Ising model on the Shastry–Sutherland lattice: how to share the energy among clusters

The infinite Shastry–Sutherland lattice has sites (1,−2), (−2,−1), (2,1), (−1,2), repeated with periods (6,0) and (0,6), with metric R² = x² + y². Each site has a spin σ = ±1, and H = Σ J σᵢσⱼ, counting each pair once, with couplings labelled by symmetry class.

class | R² | example | pairs per site
1 | 8 | (4,−1) to (2,1) | 1/2
2 | 10 | (2,1) to (−1,2) | 2
3 | 20 | (−2,−1) to (2,1) | 1
5 | 34 | (1,−2) to (−4,1) | 2

Bound the ground-state energy per site, E₀, for (J₁, J₂, J₃, J₅) = (3, −2, 1, 1), (3, −1, 1, 1) and (3, 3, 2, −1).

With spatial averages C = ⟨σᵢσⱼ⟩, the energy per site is E = (1/2)J₁C₁ + 2J₂C₂ + J₃C₃ + 2J₅C₅. If a cluster's energy ε averages to E over its symmetry images, then E₀ ≥ min ε. Equal shares divide each coefficient by the number of such terms in the cluster. Optimized shares, from a linear program, move weight between terms that are congruent under the lattice's symmetries. Consistent marginals also allow differences of congruent products that are not in H, which average to zero too. Every bound is checked exactly on all states. The clusters need not be nested, and a site's letter also stands for its value.

sites | cluster | terms in C₁, C₂, C₃, C₅ | states up to symmetry
5 | a (−2,−1), b (2,1), c (−1,2), d (1,4), e (4,5) | 1, 4, 2, 2 | 20
8 | a (−1,−4), b (1,−2), c (−2,−1), d (4,−1), e (−4,1), f (2,1), g (−1,2), k (1,4) | 4, 8, 2, 8 | 70
10 | a (−1,−4), b (5,−4), c (1,−2), d (7,−2), e (4,−1), f (2,1), g (−1,2), k (5,2), l (1,4), m (7,4) | 5, 8, 4, 8 | 312
12 | a (2,−5), b (5,−4), c (1,−2), d (7,−2), e (−2,−1), f (4,−1), g (2,1), k (8,1), l (−1,2), m (5,2), o (1,4), p (4,5) | 3, 16, 8, 8 | 1104

The 5-site cluster can be checked by hand. The table below lists its states up to symmetry and a flip of all spins, with their sums of the terms in C₁, C₂, C₃, C₅, and their energies.
For (3, −2, 1, 1), equal shares for (C₁, C₂, C₃, C₅) are (3/2, −1, 1/2, 1), which gives ε₁ ≥ −11/2. Adding (2/3)(ac + de) − (2/3)(bc + bd), which averages to 0, gives ε₁′ ≥ −25/6.
For (3, −1, 1, 1), equal shares are (3/2, −1/2, 1/2, 1), which gives ε₂ ≥ −9/2. Adding (1/2)(ac + de) − (1/2)(bc + bd), which averages to 0, gives ε₂′ ≥ −7/2.
For (3, 3, 2, −1), equal shares are (3/2, 3/2, 1, −1), which gives ε₃ ≥ −13/2. Adding −(2/3)(ac + de) + (2/3)(bc + bd), which averages to 0, gives ε₃′ ≥ −31/6.

abcde | sums of its terms | 2ε₁ | 6ε₁′ | 2ε₂ | 2ε₂′ | 2ε₃ | 6ε₃′
+++++ | 1, 4, 2, 2 | 1 | 3 | 5 | 5 | 15 | 45
++++− | 1, 2, 0, 0 | −1 | −11 | 1 | −1 | 9 | 35
+++−+ | −1, 0, 2, 0 | −1 | −3 | −1 | −1 | 1 | 3
+++−− | −1, 2, 0, −2 | −11 | −25 | −9 | −7 | 7 | 13
++−+− | −1, −2, 0, 2 | 5 | 7 | 3 | 1 | −13 | −31
++−−+ | 1, −4, 2, −2 | 9 | 27 | 5 | 5 | −1 | −3
++−−− | 1, −2, 0, 0 | 7 | 29 | 5 | 7 | −3 | −17
+−+++ | 1, 0, −2, 2 | 5 | 31 | 5 | 9 | −5 | −31
+−+−+ | −1, 0, −2, 0 | −5 | −15 | −5 | −5 | −7 | −21
+−−−+ | 1, 0, −2, −2 | −3 | −25 | −3 | −7 | 3 | 25

For (3, −2, 1, 1), take σ = −1 only where y ≡ 1, 2, 10, 11 mod 12 (8-site cell). Its moments (C₁, C₂, C₃, C₅) are (0, 1/2, 0, −1/2), so E₀ ≤ −3. The table gives a lowest state of each cluster under equal shares, and its lower bounds. Gaps, in brackets, are relative to the ordering energy (a uniformly random configuration’s energy minus this one’s), 3. Consistent marginals gain nothing over optimized shares on these clusters.

sites | lowest state | equal | optimized
5 | +++−− | −11/2 (83%) | −25/6 (39%)
8 | ++++−−−− | −4 (33%) | −3
10 | ++−−−−+−−+ | −39/10 (30%) | −3
12 | +++−++−−+−−− | −4 (33%) | −3

So E₀ = −3. On 5 sites equal shares pick +++−−, which, averaged over the cluster's symmetries, gives ⟨bc⟩ = 0 but ⟨ac⟩ = 1, although these are congruent.

For (3, −1, 1, 1), take σ = −1 only where x ≡ 2 mod 3 (4-site cell). Its moments are (−1, 0, −1, 0), so E₀ ≤ −5/2. Gaps, in brackets, are relative to the ordering energy, 5/2. Consistent marginals gain nothing over optimized shares on these clusters.

sites | lowest state | equal | optimized
5 | +++−− | −9/2 (80%) | −7/2 (40%)
8 | ++++−−−− | −3 (20%) | −5/2
10 | ++−−−−+−−+ | −29/10 (16%) | −5/2
12 | +++−++−−++−− | −3 (20%) | −5/2

So E₀ = −5/2.

For (3, 3, 2, −1), take σ = −1 only where y ≡ 1, 4, 8, 11 mod 12 (8-site cell). Its moments are (0, −1/2, 0, 1/2), so E₀ ≤ −4. Gaps, in brackets, are relative to the ordering energy, 4. Consistent marginals gain nothing over optimized shares on these clusters.

sites | lowest state | equal | optimized
5 | ++−+− | −13/2 (63%) | −31/6 (29%)
8 | ++−−++−− | −6 (50%) | −4
10 | ++−−+++−−+ | −49/10 (23%) | −4
12 | ++−++−++−−+− | −9/2 (13%) | −4

So E₀ = −4.

The linear programs for the two largest clusters took 0.1 s on 10 sites and 0.4 s on 12 sites.